⁶¹Ni in the p3/2–f5/2–p1/2–g9/2 shell model with a surface delta force

⁶¹Ni is modelled as five neutrons outside an inert ⁵⁶Ni core, in the finite basis of the orbits 1p3/2, 0f5/2, 1p1/2 and 0g9/2 at ε = 0, 0.8, 1.1 and 3.5 MeV. They interact only through the surface delta force −4πA δ(Ω₁₂), with all radial integrals set to 1 and A = 0.4 MeV. Bound the ground-state energy E, the lowest of 2,293 levels.

Bounds are rounded outwards (lower ones down, upper ones up). Gaps come from the printed numbers, and each set of other percentages is rounded to sum to 100%, counting any unlisted rest.

Some diagonal elements of the interaction V, in MeV:
p3/2–p3/2, J = 0, 2: −0.80, −0.16
p3/2–f5/2, J = 1…4: 0, −0.14, 0, −0.46
p3/2–p1/2, J = 1, 2: 0, −0.32
f5/2–f5/2, J = 0, 2, 4: −1.20, −0.27, −0.11
f5/2–p1/2, J = 2, 3: −0.48, 0
p1/2–p1/2, J = 0: −0.40
Between J = 0 pairs in p3/2, f5/2, p1/2, g9/2, V ≈ [−0.80, −0.98, −0.57, −1.26; −0.98, −1.20, −0.69, −1.55; −0.57, −0.69, −0.40, −0.89; −1.26, −1.55, −0.89, −2.00].

Average over all determinants of (p3/2)⁴ (f5/2)¹. Pair counts times means of the unrounded V are 6·(−0.267) for p3/2–p3/2 and 4·(−0.200) for p3/2–f5/2. With Σε = 0.8, this centroid, which E can't exceed, is about −1.60.

H is the sum over 10 pairs of V + (ε₁ + ε₂)/4, whose lowest eigenvalues are at least −3.568 (J = 0⁺), −1.315 (J = 2⁺), −0.415 (J = 4⁺) and 0.029 (J = 3⁻). So E ≥ 10·(−3.568) ≥ −35.68. By Sasaki's bound one pair state holds at most (5 − 1)/2 = 2 pairs, so filling the multiplets gives E ≥ 2·(−3.568) + 8·(−1.315) ≥ −17.66.

Minimizing ⟨H⟩ over two-body density matrices that obey necessary conditions gives a lower bound. Coupled to good angular momentum, the matrix has 65 entries. D, Q and G require ⟨O†O⟩ ≥ 0 for O = aa, a†a† and a†a, and T1 and T2 require ⟨O†O + OO†⟩ ≥ 0 for a†a†a† and a†a†a, in blocks labelled by the rank and parity of O. Where a row's optimum clearly violates a block not yet imposed, one is named.
conditions | blocks, largest size | E ≥ | gap | violated eigenvalue | time
D | 13, 6 | −35.68 | 1675% | G(1⁺): −1.0 | 30 ms
DQ | 26, 6 | −35.68 | 1675% | G(1⁺): −1.0 | 50 ms
DG | 29, 9 | −5.19 | 87% | Q(0⁺): −0.0049 | 70 ms
DQG | 42, 9 | −5.19 | 87% | T2(3/2⁻): −0.14 | 0.1 s
+T1 | 63, 16 | −5.18 | 86% | T2(3/2⁻): −0.058 | 0.2 s
+T2 | 88, 50 | −5.07 | 81% | – | 1 s
From above, Hartree–Fock (0.1 s) gives −1.71 and diagonalization in the better parity sector (1,164 states, 50 ms) gives −3.52. So −5.07 ≤ E ≤ −3.52 MeV, with the lower bound from the +T2 row, whose own certificate isn't printed. Gaps to that upper bound are shares of 1.92 MeV, the trial state's gain below the centroid.

In the trial state, the DQG certificate's squares make up its gap of 1.67 MeV (G 93%, D 6%, Q 1%). Of its 16 G blocks, these matter most. Listed, from unrounded values, are the lowest eigenvalue at the DQ optimum, the MeV lost if the block is dropped, its squares' value in the trial state, and the main transitions in its leading square.
block | eigenvalue | loss | value | transitions
(1⁺) | −1.01 | 2.6 | 0.72 | 92% g9/2→g9/2, 5% p3/2→p3/2
(3⁺) | −1.01 | 0.51 | 0.28 | 94% g9/2→g9/2
(3⁻) | −0.66 | 0.034 | 0.11 | 71% g9/2→p3/2, 21% g9/2→f5/2, 4% p3/2→g9/2
(2⁺) | −0.91 | 0.024 | 0.35 | 26% p1/2→p3/2, 26% f5/2→p3/2, 17% p1/2→f5/2
(5⁻) | −0.66 | 0.018 | 0.02 | 38% g9/2→f5/2, 34% g9/2→p1/2, 14% g9/2→p3/2
(2⁻) | −0.60 | 0.013 | 0.01 | 87% g9/2→f5/2, 13% f5/2→g9/2
(4⁻) | −0.66 | 0.0076 | 0.06 | 33% g9/2→f5/2, 32% g9/2→p1/2, 22% g9/2→p3/2

The orbits' occupations (uncertified), and the number of pairs in the fullest J = 0 state, with I the total spin:
optimum | p3/2 | f5/2 | p1/2 | g9/2 | pairs | ⟨I²⟩
DQ | 1.35 | 1.63 | 0.51 | 1.52 | 10.00 | −171.6
DQG | 2.52 | 1.65 | 0.41 | 0.42 | 1.83 | 0.0
+T1 | 2.47 | 1.70 | 0.41 | 0.43 | 1.85 | 0.0
+T2 | 2.40 | 1.74 | 0.43 | 0.42 | 1.86 | 0.1
Hartree–Fock | 3.79 | 1.05 | 0.16 | 0 | 0.90 | 8.8
diagonalization | 2.39 | 1.85 | 0.42 | 0.34 | 1.33 | 3.8
The +T2 optimum is still no state, as an odd number of nucleons has ⟨I²⟩ ≥ 3/4.

With ⟨H⟩ ≤ −3.52 added, the last rung proves that the lowest state has, on average, 0.65 to 3.76 nucleons in p3/2, 0.23 to 3.58 in f5/2, 0.00 to 1.74 in p1/2 and 0.00 to 1.57 in g9/2. So p3/2 holds at least 0.24 fewer than the 4 of simple filling.